The hyperfine ground state of a quantum dot with 57 nuclei

A spin 1/2, S₁, has H = Σ A S₁·I (model values, MHz) with 1 × ⁷⁵As (I = 3/2, A = 50), 6 × ²⁷Al (I = 5/2, A = 5) and 50 × ⁷¹Ga (I = 3/2, A = 1). Bound the lowest energy E₀.

Bounds are rounded outwards (lower ones down, upper ones up), term by term in the sums for δ. Errors come from the printed bounds.

E₀ is at least the sum of the minima of H's parts, and for spins a ≤ b a dot product lies between −a(b+1) and ab. Nucleus by nucleus, E₀ ≥ −50×(1/2)×(3/2 + 1) − 6×5×(1/2)×(5/2 + 1) − 50×1×(1/2)×(3/2 + 1) = −177.5.

Call the groups' total spins S₂ to S₄. A star of bonds has no sign problem, so by Perron–Frobenius the ground state has each at its largest size, K = 3/2 for S₂, 6×5/2 = 15 for S₃ and 50×3/2 = 75 for S₄. Lieb–Mattis gives its total spin, S = |3/2 + 15 + 75 − 1/2| = 91. The collinear state gives E₀ ≤ −(1/2)×(50×3/2 + 5×15 + 1×75) = −112.5, and group by group E₀ ≥ −50×(1/2)×(3/2 + 1) − 5×(1/2)×(15 + 1) − 1×(1/2)×(75 + 1) = −140.5.

Slice the couplings into nested layers, each with one coupling to a sum of spins S(…):
  45 S₁·S₂ ≥ −45×(1/2)×(3/2 + 1) = −56.25
  4 S₁·S(2,3) ≥ −4×(1/2)×(33/2 + 1) = −35
  S₁·S(2,3,4) ≥ −1×(1/2)×(183/2 + 1) = −46.25
So E₀ ≥ −137.5.

For spin 1/2 and A > 0 the ground state has every group up and the central spin down, mixed with single flip-flops. Its energy is −ΣAK/2 − δ, where the secular equation reads δ = Σ A²K/(2ΣAK + 2δ − A). Here 2ΣAK = 450 and A²K = 50²×3/2 = 3750, 5²×15 = 375, 1²×75 = 75. The right side falls with δ, so upper and lower bounds alternate, starting from half the largest A:
  δ ≤ 25 gives δ ≥ 3750/450 + 375/495 + 75/499 ≥ 8.333 + 0.757 + 0.15 = 9.24
  δ ≥ 9.24 gives δ ≤ 3750/418.48 + 375/463.48 + 75/467.48 ≤ 8.962 + 0.81 + 0.161 = 9.933
  δ ≤ 9.933 gives δ ≥ 3750/419.866 + 375/464.866 + 75/468.866 ≥ 8.9314 + 0.8066 + 0.1599 = 9.8979
  δ ≥ 9.8979 gives δ ≤ 3750/419.7958 + 375/464.7958 + 75/468.7958 ≤ 8.933 + 0.8069 + 0.16 = 9.8999
So E₀ ≥ −(450/4 + 9.8999) = −122.3999, and E₀ ≤ −122.3979.

From above, couple spins of sizes a and b to c (a ⊗ b → c), step by step. In a coupled state Sᵢ acts as gᵢS(X) (projection theorem), with g = 1 at first. Joining X to Y adds the energy G times the product S(X)·S(Y), where G = Σ A gᵢgⱼ over the bonds between them:
  Align S(2,3) to 33/2: g = 1/11 for spin 3/2 and 10/11 for spin 15.
  S₁ with S(2,3), 1/2 ⊗ 33/2 → 16: product (272 − 0.75 − 288.75)/2 = −8.75, G = 50×(1/11) + 5×(10/11) = 100/11, energy −875/11; g scales by (0.75 − 8.75)/272 = −1/34 and 35/34.
  S(1,2,3) with S₄, 16 ⊗ 75 → 91: product (8372 − 272 − 5700)/2 = 1200, G = 1×(−1/34) = −1/34, energy −600/17.
So E₀ ≤ −875/11 − 600/17 < −114.83, with S = 91.

Diagonalizing 4 states certifies −122.3997 ≤ E₀ ≤ −122.3996 MHz. Measured from the upper end, and relative to the 9.8996 that it gains below the collinear state, the errors are 557% for nuclei, 183% for groups, 153% for layers, <0.01% for δ's lower bound on E₀ and 76% for the coupled state. At total Sᶻ = 91, ⟨Sᶻ⟩ ≈ −0.455 for S₁, 1.459 for S₂, 14.997 for S₃ and 74.999 for S₄.